Closed-walk bounds for the Γ-matrix Kitaev model on a five-coordinated hexagonal net, K = (1, 1, 1)

Spins 3/2, each with five anticommuting Hermitian matrices Γ that square to 1, sit on an infinite five-coordinated hexagonal net. Its 3D cell has six sites (A1 to A6), and A3(1,0,1) is A3 shifted by (1,0,1) cells. Each cell's 15 bonds form three symmetry classes:
class 1, K₁ = 1: A1–A3(1,0,1), A1–A6(1,0,−1), A2–A4(0,0,−1), A2–A5(0,0,1), A3–A6, A4–A5 (making chains)
class 2, K₂ = 1: A1–A2, A3–A5, A4–A6(0,−1,0) (making dimers)
class 3, K₃ = 1: A1–A4, A1–A5(1,0,0), A2–A3, A2–A6(1,0,0), A3–A4(0,1,−1), A5–A6(0,−1,−1) (making chains)
A site uses a different Γ for each of its bonds in H = Σ K ΓᵢΓⱼ. Bound the ground-state energy per site, e, without assuming a flux sector.

Bounds are rounded outwards (lower ones down, upper ones up). Gaps come from the printed bounds.

Kitaev's mapping turns H into free Majorana fermions with conserved bond signs uᵢⱼ = −uⱼᵢ = ±1. For the best signs, e = −⟨|ε|⟩/2, averaged over the eigenvalues ε of Mᵢⱼ = iKuᵢⱼ. Row sums show |ε| ≤ 5. The moments μₙ = ⟨εⁿ⟩ count closed walks, and odd loops cancel against their reverses. Let w₁, w₂, w₃ be the mean product of iu around these loops, from −1 (π flux) to 1:
w₁: A2–A3–A5–A4–A6(0,−1,0)–A5(0,0,1), six hexagons a cell
w₂: A1–A2–A3–A5–A2(0,0,−1)–A6(1,0,−1), six hexagons a cell
w₃: A1–A2–A6(1,0,0)–A1(0,0,1)–A2(0,0,1)–A4, three hexagons a cell
With ΣK² = 5 at A1,
  μ₂ = 5
  μ₄ = 45
  μ₆ = 485 + 12w₁ + 12w₂ + 6w₃
  μ₈ = 5725 + 384w₁ + 384w₂ + 192w₃ + 352v
where −1 ≤ v ≤ 1 averages the 132 further loops a cell that 8 steps can trace.

Cauchy–Schwarz gives e ≥ −√μ₂/2 ≥ −1.1181. An even polynomial that touches t = |ε| from above at 3/2 and 7/2 uses more:
  53361 + 36892t² − 2192t⁴ + 64t⁶ − 84000t = (2t − 3)²(2t − 7)²(121 + 40t + 4t²) ≥ 0.
Averaging gives 84000⟨|ε|⟩ ≤ 170221 + 768w₁ + 768w₂ + 384w₃, which is at most 172141, at w₁ = 1, w₂ = 1 and w₃ = 1. So e ≥ −172141/168000 > −1.0247.

For a trial sector, take u = 1 along each bond as listed, but −1 on A1–A2, A1–A4, A1(0,0,1)–A6(1,0,0), A4(0,0,1)–A5(0,0,1) and A5(0,0,1)–A6(0,−1,0), repeated by (1,0,0), (0,1,0) and (0,0,2). Then w₁ = 1/3, w₂ = 1 and w₃ = 1/3, and this sector has μ₄ = 45 and μ₆ = 503. Hölder's inequality gives e ≤ −√(μ₂³/μ₄)/2 ≤ −0.8333, and polynomials under |ε| of degree 8 and 32 give −0.9356 and −0.9894. An uncertified band sum is −0.9924.

Any even polynomial above |ε| on [0, 5] bounds e from below once every loop is given its worst flux. A linear program picks one of each degree, and Sturm's theorem checks it. The last two columns describe the uncertified optimum, and like the gap they use the loop relations.
degree | loop types | e ≥ | with loop relations | relative gap to −0.9894 | touches at t | w₁, w₂, w₃
2 | 0 | −1.1181 | −1.1181 | 13% | 2.2 | –
4 | 0 | −1.0715 | −1.0715 | 8.3% | 2.0, 5.0 | –
6 | 3 | −1.0247 | −1.0247 | 3.6% | 1.5, 3.5 | 1, 1, 1
8 | 28 | −1.0233 | −1.0162 | 2.7% | 1.4, 3.3, 5.0 | 1, 1, 1
10 | 145 | −1.0231 | −1.0053 | 1.6% | 1.2, 2.7, 3.7 | 0.44, 0.63, 0.44
The 1980 loop relations at degree 10 are among the linear inequalities that follow when two loops' signs fix that of a third.

The best lower bound is the table's entry for degree 10 with loop relations, from a separate polynomial that isn't printed. So −1.0053 ≤ e ≤ −0.9894. The 0.0159 between the bounds is too wide for this energy argument to fix the sign of w₁, w₂ or w₃.